A stack of four layers of electrons

Fermions with the Coulomb interaction fill parallel planes, each with density 1/(πr_s²) and a neutralizing background in that plane, with no tunnelling. In Hartree units, we bound the ground-state energy per particle, ε, for d = 20, 50 and 80.

Layer | Height z | Charge | r_s | Flavours | Principal masses
1 | 0 | −1 | 40 | 2 | 1, 9
2 | d | −1 | 40 | 2 | 1, 5
3 | 3d | −1 | 30 | 6 | 1
4 | 4d | −1 | 30 | 1 | 5

Bounds on ε are rounded outwards (lower ones down, upper ones up). Gaps and the trial's gain come from the printed numbers.

A layer with ν flavours has kinetic energy at least t = 1/(ν m r_s²), and its Fermi sea has the exchange energy −8/(3π√ν r_s), with m the masses' geometric mean and exchange reduced by the ellipse. From above, each layer is independently a sea, a polarized sea or a crystal (a polarized determinant of Gaussians on a triangular lattice). Let x be its share of the particles.

Layer | Share x | t | Exchange | Best state | Kinetic | Potential
1 | 9/50 | 0.000104 | −0.0139 | crystal | 0.00132 | −0.02627
2 | 9/50 | 0.000140 | −0.0144 | crystal | 0.00143 | −0.02627
3 | 16/50 | 0.000185 | −0.0116 | crystal | 0.00308 | −0.03426
4 | 16/50 | 0.000222 | −0.0283 | crystal | 0.00117 | −0.03555
So Σxt = 0.00017 and ε ≤ −0.0299.

From below (Onsager, Lieb–Narnhofer), smear each charge of layer i, and its background, over a ball of radius Rᵢ, and let zᵢⱼ be the layers' distances. By Newton's theorem that can only lower repulsion. The smeared energy is positive, once the self-energies 3x/(5R) are added. A sheet's potential is −2πn|z|, so unsmearing the backgrounds costs xᵢ⟨|zᵢⱼ + h − h′| − zᵢⱼ⟩/r_s,j² for each ordered pair of layers, h and h′ being heights in their balls. Within a layer that's 18xR/(35r_s²). For hollow shells 3/5 and 18/35 become 1/2 and 2/3.

d = 20 | 1 | 2 | 3 | 4
R | 34 | 33 | 26 | 26
R/r_s | 0.85 | 0.83 | 0.87 | 0.87
self-energy | 0.00318 | 0.00327 | 0.00738 | 0.00738
own background | 0.00197 | 0.00191 | 0.00475 | 0.00475
The overlap 3–4 (26 + 26 > 20) costs 0.00123, 1–2 (34 + 33 > 20) costs 0.00089 and 2–3 (33 + 26 > 40) costs 0.00004. So ε ≥ 0.00017 − 0.02121 − 0.01338 − 0.00216, which certifies −0.0366.

d = 50 | 1 | 2 | 3 | 4
R | 41 | 41 | 32 | 32
R/r_s | 1.0 | 1.0 | 1.1 | 1.1
self-energy | 0.00263 | 0.00263 | 0.00600 | 0.00600
own background | 0.00237 | 0.00237 | 0.00585 | 0.00585
The overlap 1–2 (41 + 41 > 50) costs 0.00008 and 3–4 (32 + 32 > 50) costs 0.00001. So ε ≥ 0.00017 − 0.01726 − 0.01644 − 0.00009, which certifies −0.0337.

d = 80 | 1 | 2 | 3 | 4
R | 43 | 43 | 32 | 32
R/r_s | 1.1 | 1.1 | 1.1 | 1.1
self-energy | 0.00251 | 0.00251 | 0.00600 | 0.00600
own background | 0.00249 | 0.00249 | 0.00585 | 0.00585
The overlap 1–2 costs less than 0.00001. So ε ≥ 0.00017 − 0.01702 − 0.01668 − 0.00001, which certifies −0.0336.

ε ≥ | d = 20 | d = 50 | d = 80
equal shells | −0.0386 (R = 22) | −0.0352 (R = 28) | −0.0352 (R = 28)
unequal shells | −0.0383 | −0.0350 | −0.0349
unequal balls | −0.0366 | −0.0337 | −0.0336
best gap/0.0301, the trial's gain over Σxt | 22% | 13% | 12%